Sturmian bounds for H₁₅¹⁴⁺ as a capped heptagonal antiprism

Nuclei 1–7 (charge 1) are at height z = 0.48, 0.92 from the z axis, at azimuths 0°, 360/7°, …, 2160/7°; nuclei 8–14 (charge 1) are at height z = −0.48, 0.92 from the z axis, at azimuths 180/7°, 540/7°, …, 2340/7°; nucleus 15 (charge 1) is at (0,0,1.28). They are held fixed. An electron in ℝ³, at distances r₁, …, r₁₅ from them, has H = −½Δ − 1/r₁ − … − 1/r₁₅ in atomic units. We enclose its ground energy E.

Bounds are rounded outwards (lower ones down, upper ones up), and the ratios Mv/v up for E's lower bound and down for its upper one. Gaps and percentages of −E come from the printed bounds.

The point group C₇v makes the sites within {1–7} and {8–14} equivalent. The table gives the distances Rᵢⱼ, the potential of the other charges Zⱼ, and ⟨H⟩ (rounded up) in each nucleus's own 1s orbital. Distances, overlaps and matrices are shown rounded, but used unrounded.
site | to 1–7 | to 8–14 | to 15 | Σ Zⱼ/Rᵢⱼ | 1s energy
1 | 0.798 (×2), 1.44 (×2), 1.79 (×2) | 1.04 (×2), 1.50 (×2), 1.92 (×2), 2.08 | 1.22 | 10.6 | −9.01
8 | 1.04 (×2), 1.50 (×2), 1.92 (×2), 2.08 | 0.798 (×2), 1.44 (×2), 1.79 (×2) | 1.99 | 10.3 | −8.83
15 | 1.22 (×7) | 1.99 (×7) | – | 9.27 | −8.45
Site 1 gives E ≤ −9.01, and merging all 15 units of charge gives E ≥ −112.5.

In the inner product of −½Δ + k²/2, k/rᵢ = Σₙ Pᵢₙ/n, where Pᵢₙ projects on the n² Sturmians of shell n about site i (hydrogen orbitals, all with exponent k). So H ≥ −k²/2 exactly when K = Σ ZᵢPᵢₙ/n is at most k (Birman–Schwinger). Past shell N, replacing 1/n by 1/(N+1) raises K and gives a lower bound on E, while replacing it by 0 gives an upper bound. As Σₙ Pᵢₙ = 1, either leaves a finite matrix.

For N = 1, K ≤ 7.5 + ½Σ ZᵢPᵢ₁, and that sum's nonzero eigenvalues are those of Mᵢⱼ = S(Rᵢⱼ)Zⱼ, with the overlap S(R) = (1+kR)e^(−kR). For a positive v, the top one lies between the least and greatest (Mv)ᵢ/vᵢ (Collatz–Wielandt). At k = 8.1, S(0.798) = 0.012, S(1.04) = 0.0020, S(1.22) = 0.00056 and the rest are under 0.0005. Here are M, with its columns summed over equivalent sites, and a v:
M | 1–7 | 8–14 | 15 | v | Mv/v
1 | 1.023 | 0.004 | 0.001 | 1 | 1.029
8 | 0.004 | 1.023 | <0.001 | 1 | 1.028
15 | 0.004 | <0.001 | 1 | 1 | 1.004
So K ≤ 7.5 + 1.029/2 ≤ 8.1, and E ≥ −32.805.
For the upper bound, K ≥ Σ ZᵢPᵢ₁. At k = 2.7, S(0.798) = 0.366, S(1.04) = 0.228, S(1.22) = 0.160, S(1.44) = 0.100, S(1.50) = 0.089, S(1.79) = 0.046, S(1.92) = 0.035, S(1.99) = 0.030 and S(2.08) = 0.024. Here are M, with its columns summed over equivalent sites, and a v:
M | 1–7 | 8–14 | 15 | v | Mv/v
1 | 2.024 | 0.728 | 0.160 | 2 | 2.831
8 | 0.728 | 2.024 | 0.030 | 2 | 2.766
15 | 1.117 | 0.209 | 1 | 1 | 3.652
So K reaches 2.766 ≥ 2.7, and E ≤ −3.645.

More shells, with k tuned, give these bounds in interval arithmetic. Only functions invariant under C₇v are needed, as the ground state is positive.
N | functions | tail 15/(N+1) | lower | upper | gap/(−E) | time
1 | 3 | 15/2 | −32.2 | −3.7 | 230% | 40 ms
2 | 11 | 5 | −17.0 | −6.5 | 85% | 30 ms
3 | 26 | 15/4 | −13.3 | −9.1 | 34% | 30 ms
4 | 50 | 3 | −12.6 | −11.1 | 12% | 30 ms
6 | 133 | 15/7 | −12.401 | −12.324 | 0.62% | 60 ms
8 | 277 | 5/3 | −12.390 | −12.369 | 0.17% | 0.1 s
12 | 821 | 15/13 | −12.3846 | −12.3790 | 0.045% | 1.1 s
16 | 1816 | 15/17 | −12.3835 | −12.3811 | 0.019% | 5.8 s
From N = 8 to 16 the gap falls like N^−3.1. The upper bound passes site 1's −9.01 by N = 3. An uncertified Ritz calculation in 486 Gaussians gives −12.3816.

A cut only misprices the weight beyond it. Here, uncertified, are the N = 16 trial state's weights ⟨Pᵢₙ⟩ in percent, the Gaussians' ⟨1/rᵢ⟩ = −∂E/∂Zᵢ, and the same derivative of the N = 2 lower bound.
site | n=1 | 2 | 3 | 4 | 5 | 6 | n>6 | ⟨1/rᵢ⟩ | at N=2
1 | 5.6 | 17.8 | 29.4 | 27.1 | 14.5 | 4.4 | 1.2 | 0.972 | 2.01
8 | 3.9 | 14.2 | 27.1 | 29.3 | 18.0 | 6.0 | 1.5 | 0.897 | 1.98
15 | 1.8 | 9.4 | 25.1 | 33.9 | 21.8 | 6.3 | 1.7 | 0.809 | 1.74
So ⟨−½Δ⟩ ≈ −12.38 + 7×0.972 + 7×0.897 + 0.809 ≈ 1.5. Cutting only some sites from 12 shells to 2 drops the lower bound from −12.39 to −14.13 for {8–14} (14% of −E), −13.77 for {1–7} (11%) and −12.61 for {15} (1.8%).

Multiplying every length by t, at N = 12, with the nuclear repulsion U ≥ 77.79/t:
t | E | gap/(−E) | E + U at least
0.25 | [−37.4841, −37.4800] | 0.011% | 273
0.5 | [−22.2285, −22.2239] | 0.021% | 133
0.75 | [−15.8829, −15.8779] | 0.031% | 87.8
1 | [−12.3846, −12.3790] | 0.045% | 65.4
1.25 | [−10.1623, −10.1560] | 0.062% | 52.0
1.5 | [−8.6233, −8.6162] | 0.082% | 43.2
2 | [−6.6287, −6.6195] | 0.14% | 32.2
E rises with t (Lieb–Simon), so each row's lower bound holds out to the next, starting from −112.5 at t = 0. That keeps E + U above hydrogen's −0.5 for all t ≤ 2.